How low can the lattice energy of rigid-ion Ca₂PCl be, over all crystal structures?

Ions are modelled as classical hard spheres with central point charges: Ca²⁺ of radius 1 Å, P³⁻ of radius 2.1 Å and Cl⁻ of radius 1.8 Å. Two ions that don't overlap have the energy Z_i Z_j/r, with r in Å, so the unit is e²/(4πε₀ Å), about 14.4 eV. The radii only define a model, which needn't reproduce a real compound. Bound E₀, the infimum of the Ewald energy per formula unit over all periodic arrangements with the composition Ca₂PCl, at any density and with any cell.

Bounds are rounded outwards (lower ones down, upper ones up), and the separate crystals' energies up. Gaps come from the printed bounds, as does the final percentage saved, which is rounded up.

Onsager spreads each charge over its ion's surface. By Newton's theorem no pair energy changes, and the total with the self-energies Z²/(2R) is a nonnegative field energy. So E₀ ≥ −(8/1 + 9/2.1 + 1/1.8)/2 ≈ −(8 + 4.2857 + 0.5556)/2 ≥ −6.43. Shells of like sign may overlap, since that only lowers their repulsion. So the cations' shells can grow by δ if the anions' shrink by δ. The best δ solves 8/(1 + δ)² = 9/(2.1 − δ)² + 1/(1.8 − δ)², and δ = 0.45 gives E₀ ≥ −(8/1.45 + 9/1.65 + 1/1.35)/2 ≈ −(5.5172 + 5.4545 + 0.7407)/2 ≥ −5.857.

The contact distances are Ca–Ca 2, Ca–P 3.1, Ca–Cl 2.8, P–P 4.2, P–Cl 3.9, Cl–Cl 3.6, and the radius ratios are 0.48 and 0.56. Each structure type (or its antitype) below has its free parameters tuned within a range and is shrunk until ions touch. Only the nearest shells are listed.
type | P around Ca | Cl around Ca | touching, to 0.5% | volume (Å³) | E, at most
γ-LiFeO₂ (c/a = 2.3) | 3 at 3.10, 4 at 5.87 | 2 at 3.10, 1 at 3.95 | Ca–P | 133 | −4.881
α-NaFeO₂ (c/a = 3.8) | 3 at 3.10, 1 at 4.35 | 3 at 3.03, 1 at 4.49 | Ca–P | 111 | −4.858
chalcopyrite (c/a = 2.1) | 2 at 3.10, 2 at 5.34 | 2 at 2.80, 2 at 5.50 | Ca–P, Ca–Cl | 157 | −4.604
The first is I4₁/amd (origin choice 1) with a = 6.142 and c/a = 2.297, P at (0, 0, 0), Cl at (0, 0, 1/2), Ca at (0, 0, 0.22). Separate crystals, (1/2) Ca₃P₂ (corundum type, −8.073 each) + (1/2) CaCl₂ (rutile type, −1.714 each), give −4.893, which is lower.
The γ-LiFeO₂ type lies 0.976 above the better smearing bound. No shells overlap in it, so all of that is field energy.

More generally, replace each pair energy by a smooth h_ij(r) that is no larger beyond contact. If the matrix of Fourier transforms ĥ_ij(k) is positive semidefinite, the sum of h over all pairs and self-pairs is a sum of squares over k, so E₀ ≥ −[2h_CaCa(0) + h_PP(0) + h_ClCl(0)]/2. A semidefinite program takes h_ij as a Gaussian-smoothed pair energy plus a polynomial in r² times a Gaussian, and interval arithmetic verifies it. Its dual is the relaxed optimum, a set of neighbour shells (uncertified, and counted only above 0.02 neighbours) that no crystal need have. Gaps are relative to the best lattice energy found.
method | P touching Ca | Cl touching Ca | h_CaCa(0), h_PP(0), h_ClCl(0) | lower bound | gap | seconds (per Gaussian width)
ionic radii | – | – | 4.000, 4.286, 0.556 | −6.43 | 31% | –
shifted radii | – | – | 2.759, 5.455, 0.741 | −5.857 | 20% | –
degree 3 | 5.12 | 2.37 | 2.451, 5.017, 0.697 | −5.308 | 8.5% | 1.3
degree 7 | 4.9 | 1.96 | 2.4473, 4.9064, 0.6675 | −5.235 | 7.0% | 1.7
degree 15 | 4.84 | 1.94 | 2.4522, 4.8841, 0.6644 | −5.227 | 6.8% | 3.5
degree 23 | 4.84 | 1.94 | 2.4521, 4.8838, 0.6643 | −5.227 | 6.8% | 6.8
So −5.227 ≤ E₀ ≤ −4.893.

nearest shells | relaxed optimum | γ-LiFeO₂ type
Ca around Ca | 9.85 at 3.78, 15.8 at 5.68 | 2 at 4.08, 4 at 4.42
P around Ca | 4.84 at 3.10, 13.7 at 5.91 | 3 at 3.10, 4 at 5.87
Cl around Ca | 1.94 at 2.80, 5.62 at 5.53 | 2 at 3.10, 1 at 3.95
P around P | 8.88 at 4.26, 10.1 at 6.06 | 4 at 4.68, 4 at 6.14
Cl around P | 4.48 at 3.90, 3.05 at 5.73 | 4 at 4.34, 4 at 4.68
Cl around Cl | 4.8 at 5.40, 11.5 at 7.01 | 4 at 4.68, 4 at 6.14
Without the hard cores between like charges, the gap grows by less than a hundredth of itself.

So forming Ca₂PCl from the separate crystals above can save at most 6.9% of their lattice energy.